A one-dimensional cluster A₄B₂ with contact forces

The real line holds four bosons A of mass 1 and two bosons B of mass 1. H = Σpᵢ²/2mᵢ + Σgᵢⱼδ(xᵢ − xⱼ) over 15 pairs (ħ = 1), where g(AA) = −4, g(AB) = −3 and g(BB) = −4. Is A₄B₂ stable, and where is the bottom E of its spectrum?

Decimal bounds, including those on the margin of stability, are rounded outwards (lower ones down, upper ones up). Percentages come from the printed bounds.

A pair of reduced mass μ has the cusp exp(−κ|x|), with κ = −μg: κ(AA) = 4 × 1/2 = 2, κ(AB) = 3 × 1/2 = 3/2 and κ(BB) = 4 × 1/2 = 2. So A₂ is bound at −½ × 2 × 4 = −4, AB is bound at −½ × 3/2 × 3 = −9/4 and B₂ is bound at −½ × 2 × 4 = −4.

Hall–Post: the internal kinetic energy is the sum of the pairs' relative ones with weights (mᵢ + mⱼ)/6, and each weight divides that pair's energy. That gives E ≥ −6 × 4/(1/3) − 8 × (9/4)/(1/3) − 4/(1/3) = −138.

Barta: E is at least the least Hψ/ψ of any positive ψ. The product ψ of the 15 cusps cancels every δ, and decays in each gap at the rate a = Σκ of the pairs spanning it. With vᵢ = −∂ᵢ ln ψ/mᵢ, the nine orderings up to reflection have
ordering | a | v | Hψ/ψ = −Σ½mv² | probability, rounded to sum to 1
AAAABB | 9, 14, 15, 12, 8 | −9, −5, −1, 3, 4, 8 | −98 | 0.1637
AAABAB | 9, 14, 15, 14, 8 | −9, −5, −1, 1, 6, 8 | −104 | 0.1403
AAABBA | 9, 14, 15, 14, 9 | −9, −5, −1, 1, 5, 9 | −107 | 0.1248
AABAAB | 9, 14, 16, 14, 8 | −9, −5, −2, 2, 6, 8 | −107 | 0.1316
AABABA | 9, 14, 16, 14, 9 | −9, −5, −2, 2, 5, 9 | −110 | 0.1170
AABBAA | 9, 14, 16, 14, 9 | −9, −5, −2, 2, 5, 9 | −110 | 0.0585
ABAAAB | 9, 14, 16, 14, 8 | −9, −5, −2, 2, 6, 8 | −107 | 0.1316
ABAABA | 9, 14, 16, 14, 9 | −9, −5, −2, 2, 5, 9 | −110 | 0.0585
BAAAAB | 8, 14, 16, 14, 8 | −8, −6, −2, 2, 6, 8 | −104 | 0.0740
The least value, in AABABA, AABBAA and ABAABA, proves E ≥ −110. The probabilities go as 1/Πa, halved for AABBAA, ABAABA and BAAAAB with no separate mirror image, and averaging with their unrounded values gives E ≤ −1733176/16415 ≤ −105.5848.

The v need not be a gradient. Squaring ∂ᵢ + mᵢvᵢ proves E ≥ −max Σ½mv² whenever the separation speeds of two neighbours, before and after their exchange, add up to at least −2g: 8 for AA, 6 for AB and 8 for BB. The optimum rounds to this, with v reversed and negated in mirror images.
ordering | v | Σ½mv²
AAAABB | −9.21, −5.21, −1.21, 2.79, 4.41, 8.41 | 105.6963
AAABAB | −9.09, −5.09, −1.09, 1.33, 5.71, 8.21 | 105.7507
AAABBA | −9.02, −5.02, −1.02, 1.19, 5.19, 8.69 | 105.73475
AABAAB | −8.96, −4.96, −1.79, 1.79, 5.79, 8.15 | 105.619
AABABA | −8.89, −4.89, −1.89, 1.9, 5.06, 8.7 | 105.70995
AABBAA | −8.84, −4.84, −2, 2, 4.84, 8.84 | 105.5712
ABAAAB | −8.84, −4.94, −2.11, 1.89, 5.89, 8.13 | 105.6812
ABAABA | −8.76, −5, −2, 2, 5, 8.76 | 105.7376
BAAAAB | −8.1, −6, −2, 2, 6, 8.1 | 105.61
In AAAABB, for instance, AA has 2 × 4 = 8, AB has 1.62 + 4.38 = 6 with AAABAB and BB has 2 × 4 = 8. Hence E ≥ −105.7507.

For an upper bound, let the rate in a gap depend freely on the two groups that it separates: a = 8.9 for A–A₃B₂, 8.2 for B–A₄B, 14 for A₂–A₂B₂, 14 for AB–A₃B, 12.5 for B₂–A₄, 15.2 for A₃–AB₂ and 15.9 for A₂B–A₂B.
ordering | probability, rounded to sum to 1 | v | Σ½mv² | contacts Σga
AAAABB | 0.1548 | −8.9, −5.1, −1.2, 2.7, 4.3, 8.2 | 99.84 | −35.6 − 56 − 60.8 − 37.5 − 32.8 = −222.7
AAABAB | 0.1382 | −8.9, −5.1, −1.2, 1.2, 5.8, 8.2 | 104.5 | −35.6 − 56 − 45.6 − 42 − 24.6 = −203.8
AAABBA | 0.1274 | −8.9, −5.1, −1.2, 1.2, 5.1, 8.9 | 106.7 | −35.6 − 56 − 45.6 − 56 − 26.7 = −219.9
AABAAB | 0.1322 | −8.9, −5.1, −1.9, 1.9, 5.8, 8.2 | 106.7 | −35.6 − 42 − 47.7 − 56 − 24.6 = −205.9
AABABA | 0.1217 | −8.9, −5.1, −1.9, 1.9, 5.1, 8.9 | 108.8 | −35.6 − 42 − 47.7 − 42 − 26.7 = −194
AABBAA | 0.0609 | −8.9, −5.1, −1.9, 1.9, 5.1, 8.9 | 108.8 | −35.6 − 42 − 63.6 − 42 − 35.6 = −218.8
ABAAAB | 0.1322 | −8.9, −5.1, −1.9, 1.9, 5.8, 8.2 | 106.7 | −26.7 − 42 − 63.6 − 56 − 24.6 = −212.9
ABAABA | 0.0609 | −8.9, −5.1, −1.9, 1.9, 5.1, 8.9 | 108.8 | −26.7 − 42 − 63.6 − 42 − 26.7 = −201
BAAAAB | 0.0717 | −8.2, −5.8, −1.9, 1.9, 5.8, 8.2 | 104.5 | −24.6 − 56 − 63.6 − 56 − 24.6 = −224.8
The unrounded entries give E ≤ −105.6358, and sums of 3, 8 and 24 such functions, which lack in–out correlation between identical particles, give −105.6405, −105.6485 and −105.6515 (0.80 s).

Against E ≤ −105.6515, relative gaps are 31% for Hall–Post, 4.1% for Barta and 0.033% for the unrounded v, whose bound is −105.6866 (30 ms). Uncertified, the optimum's multipliers (and the trial state) give probability 0.148 (0.153) to AAAABB, 0.136 (0.138) to AAABAB and 0.134 (0.133) to ABAAAB, the trial state's three likeliest orderings, while ⟨δ⟩ is 4.23 (4.22) for AA, 3.91 (3.92) for AB and 4.01 (4.01) for BB.

The same bound on the fragments gives thresholds of at least −65.2641 for B + A₄B, at least −58.0889 for A + A₃B₂, −44 for B₂ + A₄, at least −33.1338 for AB + A₃B, at least −31.9250 for A₂ + A₂B₂, at least −27.2123 for A₃ + AB₂ and at least −22.4246 for A₂B + A₂B. So A₄B₂ is stable, by at least 40.3874, or about 38% of |E|.